A static Holstein distortion of the Hubbard model on the sawtooth chain at n = 1

Spin-½ electrons move on an infinite one-dimensional lattice with sites A, B, C and D in each cell. Each cell's bonds, with the far end's cell offset in brackets, are of two types:
  α (base): A–C, C–A(1), with t = 1
  β (teeth): A–B, B–C, C–D, D–A(1), with t = 0.7
Coordination numbers are 4 for A and C, and 2 for B and D.

  H = −Σ_bonds t T_ij + Σ_sites U d_i,

with T_ij = Σ_σ (c†_iσ c_jσ + h.c.), n_i = n_i↑ + n_i↓ and d_i = n_i↑ n_i↓. Here U = 4. There is n = 1 electron per site, and e is the ground-state energy per site. A static distortion adds u n_i to H on B, and subtracts it on D, at an elastic cost Ku² per site, with |u| ≤ 4. For which K does the minimum of Φ = e(u) + Ku² provably lie at u ≠ 0, and where?

Bounds on e, Φ and |u| are rounded outwards (lower ones down, upper ones up), and the limits on K down. Gaps come from the printed numbers.

Lower bounds come from Anderson's argument. In a symmetry-averaged state equivalent terms have equal means, so one cell of H − μ Σ n_i has the same mean as any cluster operator h with the same total coefficient for each type of term. That mean is at least the lowest level of h over all particle numbers, or the sum of these if several clusters share h. The equivalent sites are A ~ C and B ~ D. At u ≠ 0 only the symmetries that keep the distortion count, so some types split. The coefficients are optimized on the sites A0 B0 C0 A1 (I) and A0 C0 D0 A1 (II), and then on A0 B0 C0 D0 A1 B1 C1, there with T_ij and S_i·S_j allowed on further pairs (S_i the spin at i), in 0.9 s a point. Sites are named by position, so B1 is site B of cell 1. Upper bounds are from matrix-product states of bond dimension up to 56. The gap between the two is given relative to the energy 0.463 that the undistorted trial state gains over uncorrelated sites, filled at random so as to minimize just the on-site terms. At u = 0 these have energy 0.

At u = 0, with sites numbered from 1 as listed, the coefficients on four sites, at μ = 2.29, round to
  h on I = −0.68 T_13 − 0.33 T_34 − 0.59 T_12 − 0.83 T_23 + 1.04 d_1 + 2.92 d_3 + 0.09 d_4 + 4.05 d_2 − 0.8 n_1 − 1.6 n_3 + 0.08 n_4 − 2.32 n_2.
  h on II = −0.33 T_12 − 0.66 T_24 − 0.8 T_23 − 0.58 T_34 + 0.08 d_1 + 2.85 d_2 + 1.02 d_4 + 3.95 d_3 + 0.08 n_1 − 1.56 n_2 − 0.78 n_4 − 2.26 n_3.
With 0, 1, 2, … electrons the lowest levels are about 0.00, −3.19, −5.53, −5.823, −5.822, −5.71, −5.10, −3.58, −1.18 on I; 0.00, −3.11, −5.38, −5.666, −5.674, −5.56, −4.96, −3.47, −1.14 on II. The proved minima give e ≥ [−5.8230 − 5.6738 + 2.29 × 4]/4 ≥ −0.585. A separate certificate, not shown, has less rounded coefficients, and its own minima over all particle numbers give −0.582.

At u = 2, the coefficients on four sites, at μ = 2.57, round to
  h on I = −0.9 T_13 − 0.46 T_34 − 0.52 T_12 − 0.88 T_23 + 1.64 d_1 + 3.43 d_3 + 0.5 d_4 + 4 d_2 − 0.57 n_2 − 1.23 n_1 − 2.05 n_3 − 0.11 n_4.
  h on II = −0.1 T_12 − 0.54 T_24 − 0.7 T_23 − 0.7 T_34 + 0.11 d_1 + 1.33 d_2 + 0.99 d_4 + 4 d_3 − 4.57 n_3 − 0.03 n_1 − 0.98 n_2 − 0.74 n_4.
The levels are about 0.00, −3.09, −5.30, −5.546, −5.541, −5.14, −4.24, −2.12, 1.65 on I; 0.00, −4.85, −7.28, −7.75, −7.809, −7.809, −7.66, −7.06, −6.21 on II. The proved minima give e ≥ [−5.5457 − 7.8095 + 2.57 × 4]/4 ≥ −0.769. A separate certificate with less rounded coefficients gives −0.768.

The table's other lower bounds, including all those on 7 sites, come from separate certificates that are not shown. Unless stated otherwise, what follows uses the better lower bound in each row.
u | lower bound, 4 sites | lower bound, 7 sites | upper bound | gap
0 | −0.582 | −0.498 | −0.463 | 7.6%
0.25 | −0.584 | −0.504 | – | –
0.5 | −0.588 | −0.507 | −0.471 | 7.8%
1 | −0.610 | −0.529 | −0.496 | 7.1%
1.5 | −0.663 | −0.582 | −0.552 | 6.5%
2 | −0.768 | −0.683 | −0.655 | 6.0%
2.5 | −0.913 | −0.841 | −0.810 | 6.7%
3 | −1.095 | −1.035 | −1.001 | 7.3%
4 | −1.518 | −1.477 | – | –

The lattice distorts if some trial state has Φ below the lower bound at u = 0:
  u = 0.5: −0.471 is too high
  u = 1: −0.496 is too high
  u = 1.5: (−0.498 + 0.552)/1.5² proves it for K < 0.024
  u = 2: (−0.498 + 0.655)/2² proves it for K < 0.039
  u = 2.5: (−0.498 + 0.810)/2.5² proves it for K < 0.049
  u = 3: (−0.498 + 1.001)/3² proves it for K < 0.055
So u ≠ 0 for every K < 0.055. The bound from four sites would reach K < 0.046. If the trial energy at u = 0 were exact, the limit would be 0.059.

A symmetry reverses u, and e is concave in u since H is linear in it. So between grid points e lies above the chords of the lower bounds. At K = 0.045 the best trial state has Φ ≤ −1.001 + 0.045 × 3² ≤ −0.596.
range of u | slope of the chord | Φ is at least | verdict
0 to 0.25 | −0.024 | −0.502 | excluded
0.25 to 0.5 | −0.012 | −0.502 | excluded
0.5 to 1 | −0.044 | −0.496 | excluded
1 to 1.5 | −0.106 | −0.486 | excluded
1.5 to 2 | −0.202 | −0.503 | excluded
2 to 2.5 | −0.316 | −0.560 | excluded
2.5 to 3 | −0.388 | −0.630 | possible
3 to 4 | −0.442 | −0.757 | possible
Solving for the crossings, and rounding outwards, leaves 2.73 ≤ |u| ≤ 4.

At K = 0.031, u = 3 gives Φ ≤ −0.722, which leaves 2.83 ≤ |u| ≤ 4. At K = 0.09, u = 0 gives Φ ≤ −0.463, which leaves |u| ≤ 0.8. At K = 0.3, u = 0 gives Φ ≤ −0.463, which leaves |u| ≤ 0.38.